Extinction rate of two strains with mutation

Each site of an infinite chain is empty (0) or holds a particle (of strain A or B). Strings of adjacent sites change as follows:
A → 0 at rate 1
B → 0 at rate 2
A → B at rate 0.5
B → A at rate 1.5
A0 → AA and 0A → AA at rate 0.5 each
B0 → BB and 0B → BB at rate 1 each
Bound the gap α above the empty state: the supremum of the rates at which the mean particle number decays exponentially from every finite start.

Bounds are rounded outwards (lower ones down, upper ones up). The percentage width comes from the printed bounds.

Let [w] count the occurrences of a pattern w, with * for any site, and let a prime denote the expected rate of change. Empty sites can be eliminated, as in [A0] = [A] − [AA] − [AB]. Then
[A]′ = −0.5[A] + 1.5[B] − [AA] − 0.5[AB] − 0.5[BA]
[B]′ = 0.5[A] − 1.5[B] − [AB] − [BA] − 2[BB]
[AA]′ = [A] − 4[AA] + [AB] + [BA] + [A*A] − [AAA] − [ABA]
[AB]′ = 0.5[AA] − 5[AB] + 1.5[BB] + 1.5[A*B] − 1.5[AAB] − 1.5[ABB]
[BA]′ = 0.5[AA] − 5[BA] + 1.5[BB] + 1.5[B*A] − 1.5[BAA] − 1.5[BBA]
[BB]′ = 2[B] − 0.5[AB] − 0.5[BA] − 9[BB] + 2[B*B] − 2[BAB] − 2[BBB]

Lower bounds. These equations need not close. It is enough to find a combination F, at least a multiple of the particle number, with F′ ≤ −γF in every finite configuration; then α ≥ γ.
- F = [A] + [B] has F′ = −[AA] − 1.5[AB] − 1.5[BA] − 2[BB]. On the configurations A, B, AA, AB, BA, BB, −F′/F is 0, 0, 0.50, 0.75, 0.75, 1.00. In general −F′ = [AA] + 1.5[AB] + 1.5[BA] + 2[BB] ≥ 0, which does not show decay.
- F = 30[A] + 25[B] − 11[AA] − 10[AB] − 10[BA] − 9[BB] = 19[A] + 16[B] + 10[0A] + 9[0B] + [A0] has F′ = −13.5[A] − 10.5[B] + 4[AA] + 3.5[AB] + 3.5[BA] + [BB] − 11[A*A] − 15[A*B] + 11[AAA] + 15[AAB] + 11[ABA] + 15[ABB] − 15[B*A] − 18[B*B] + 15[BAA] + 18[BAB] + 15[BBA] + 18[BBB]. On the configurations A, B, AA, AB, BA, BB, −F′/F is 0.45, 0.42, 0.47, 0.46, 0.46, 0.49. In general −F′ − 0.42F = 0.9[A] + 0.62[AA] + 0.7[AB] + 0.7[BA] + 2.78[BB] + 11[A0A] + 15[A0B] + 15[B0A] + 18[B0B] ≥ 0, so α ≥ 0.42.

Upper bounds. Ending the process once its particles span more than 2 sites only speeds the decay. The shapes A, B, AA, AB, BA, BB then have the generator G = [[−2.5,0.5,1,0,0,0], [1.5,−5.5,0,0,0,2], [2,0,−4,0.5,0.5,0], [2,1,1.5,−6.5,0,0.5], [2,1,1.5,0,−6.5,0.5], [0,4,0,1.5,1.5,−9]]. The vector f = (22, 14, 22, 18, 18, 14) has −Gf = (26, 16, 26, 19, 19, 16) ≤ 1.19f, so α ≤ 1.19. Widths 1, 2, 3, 5, 7 with f optimized give 2.27, 1.18, 0.804, 0.575, 0.517 (the last in 2 s).

An F with F′ ≥ −γF likewise gives α ≤ γ. Linear programs over the patterns up to each length, verified in integers, give:
length | α ≥ | α ≤ | seconds
1 | none | 1.18 | 0.2
2 | 0.461 | 0.701 | 0.2
3 | 0.487 | 0.584 | 0.3
4 | 0.492 | 0.537 | 0.8
5 | 0.493 | 0.516 | 8

So 0.493 ≤ α ≤ 0.516, a width of 4.5% of the upper bound. Of the lengths tried, 2 is the first to prove exponential extinction.